Partition function of an Ising spin glass on a bipyramid over a 7-gon

Spins σ = ±1 on sites a to i have H = −ΣJσσ′ over 21 bonds.
J = 1: ae, af, ag, bc, ei
J = −1: ac, ad, bh, bi, cd, ci, di, fg, gh, gi
J = 3: ah, de, ef, hi
J = −3: ab, fi
Bound ln Z at kT = 2.

Bounds are rounded outwards (lower ones down, upper ones up), and the gaps between them come from the printed numbers.

As a trial state, keep only the tree ab, ac, ah, de, di, ef, gi, hi. Correlations multiply along it, with t₁ = tanh(1/2) = 0.4621 and t₃ = tanh(3/2) = 0.9051, so the other bonds' J⟨σσ⟩ are: ad via hi, t₁t₃²; ae via hid, −t₁t₃³; af via hide, −t₁t₃⁴; ag via hi, −t₁t₃²; bc via a, t₁t₃; bh via a, t₃²; bi via ah, t₃³; cd via ahi, −t₁²t₃²; ci via ah, t₁t₃²; ei via d, −t₁t₃; fg via edi, −t₁²t₃²; fi via ed, 3t₁t₃²; gh via i, t₁t₃. Gibbs–Bogoliubov adds (t₁t₃ + t₃² + 4t₁t₃² + t₃³ − 2t₁²t₃² − t₁t₃³ − t₁t₃⁴)/T to 9 ln 2 + 5 ln cosh(3/2) + 3 ln cosh(1/2), so ln Z ≥ 12.121. Retuning the tree's correlations gives 12.419, with ac moving most, to −0.86.

If a random tree contains each bond with probability ρ, then H is the mean of tree models with couplings J/ρ, and convexity bounds ln Z from above. With the three trees
ac, ad, af, ah, bc, di, ei, gi
ab, bi, cd, de, ef, fg, gh, hi
ae, ag, ah, bh, ci, de, ef, fi
equally likely, ln Z ≤ 9 ln 2 + ln cosh(9/2) + 5 ln cosh(3/2) + 2 ln cosh(9/4) ≤ 17.459. Weighting all spanning trees by Π|J| makes ρ = |J| times the effective resistance: it runs from about 0.23 on ei to about 0.65 on de. The unrounded values give 17.395.

Any n sites can hold Σρ ≤ n − 1, and within that limit the best ρ evens out |J|/ρ. Taking the densest part each time, and then contracting it, gives the bonds among a, b, d, e, f, h, i, with Σ|J| = 25 for six tree bonds; then the rest, with Σ|J| = 8 for two tree bonds. So ln Z ≤ 9 ln 2 + 6 ln cosh(25/12) + 2 ln cosh(2) ≤ 17.322, whatever the signs.

Splitting Z by the relative signs of some spins merges them into one, which feels the sum of their fields. Each line bounds one branch's ln Z with its own best ρ, after any constant ΣJσσ′/T among the merged spins.
a = i: field −4b − 2c − 2d + 2e − 2f + 6h; 8 ln 2 + ln cosh(3) + ln cosh(5/2) + 4 ln cosh(2) + ln cosh(1) ≤ 15.402
a = −i: field −2b + 4f + 2g; 8 ln 2 + ln cosh(2) + 3 ln cosh(3/2) + 3 ln cosh(1) ≤ 10.738
a = i = e: field −4b − 2c + d + f + 6h; 1 + 7 ln 2 + ln cosh(3) + ln cosh(5/2) + ln cosh(3/2) + ln cosh(1) + 2 ln cosh(3/4) ≤ 11.781
a = i = −e: field −4b − 2c − 5d − 5f + 6h; −1 + 7 ln 2 + ln cosh(3) + 3 ln cosh(5/2) + ln cosh(2) + ln cosh(1) ≤ 13.361
a = −i = e: field −2b + 3d + 7f + 2g; 7 ln 2 + ln cosh(7/2) + 2 ln cosh(3/2) + 3 ln cosh(1) ≤ 10.673
a = −i = −e: field −2b − 3d + f + 2g; 7 ln 2 + ln cosh(3/2) + 5 ln cosh(1) ≤ 7.877
a = i = e = c: field −3b + f + 6h; 6 ln 2 + ln cosh(3) + ln cosh(2) + 2 ln cosh(3/4) ≤ 8.310
a = i = e = −c: field −5b + 2d + f + 6h; 2 + 6 ln 2 + 2 ln cosh(3) + ln cosh(1) + 2 ln cosh(3/4) ≤ 11.728
a = i = −e = c: field −3b − 6d − 5f + 6h; −2 + 6 ln 2 + 2 ln cosh(3) + ln cosh(5/2) + ln cosh(2) + ln cosh(1) ≤ 10.350
a = i = −e = −c: field −5b − 4d − 5f + 6h; 6 ln 2 + 2 ln cosh(3) + ln cosh(5/2) + ln cosh(2) + ln cosh(1) ≤ 12.350
a = −i = e = c: field −b + 2d + 7f + 2g; 6 ln 2 + ln cosh(7/2) + ln cosh(3/2) + ln cosh(1) + 2 ln cosh(3/4) ≤ 8.773
a = −i = e = −c: field −3b + 4d + 7f + 2g; 6 ln 2 + ln cosh(7/2) + ln cosh(2) + 2 ln cosh(3/2) + ln cosh(1) ≤ 10.437
a = −i = −e = c: field −b − 4d + f + 2g; 6 ln 2 + ln cosh(2) + 2 ln cosh(1) + 2 ln cosh(3/4) ≤ 6.868
a = −i = −e = −c: field −3b − 2d + f + 2g; 6 ln 2 + ln cosh(3/2) + 4 ln cosh(1) ≤ 6.750
The table sums Z over these branches and those of further splits, giving each its own retuned tree for the lower bound. The spins are picked greedily for the upper bound, in an untimed search. Gaps are relative to ln Z − 9 ln 2, which by enumeration is 6.394.
spins merged | ln Z ≥ | ln Z ≤ | gap | time
ai | 12.471 | 15.412 | 46% | 0.08 s
aie | 12.598 | 13.607 | 16% | 0.1 s
aiec | 12.605 | 12.978 | 5.8% | 0.2 s
aiecg | 12.630 | 12.650 | 0.31% | 0.3 s
aiecgb | 12.632 | 12.633 | 0.016% | 0.05 s

Of 14 rings of 3 bonds, acd, ade, afg, agh, cdi, dei, efi and fgi are frustrated; of 35 rings of 4 bonds, 16 are frustrated. Enumeration gives the levels −21 (×6), −17 (×12), −15 (×6), −13 (×16), … and ln Z = 12.632. Bethe's choice ρ = 1 gives 13.173, which the bounds already show to be too high. At other temperatures, without branching, ln Z is bounded as follows.
T | tree ≥ | exact | reweighted ≤
8 | 6.68 | 6.77 | 7.26
4 | 8.04 | 8.23 | 9.91
1 | 22.58 | 22.83 | 33.70
1/2 | 43.40 | 43.79 | 66.70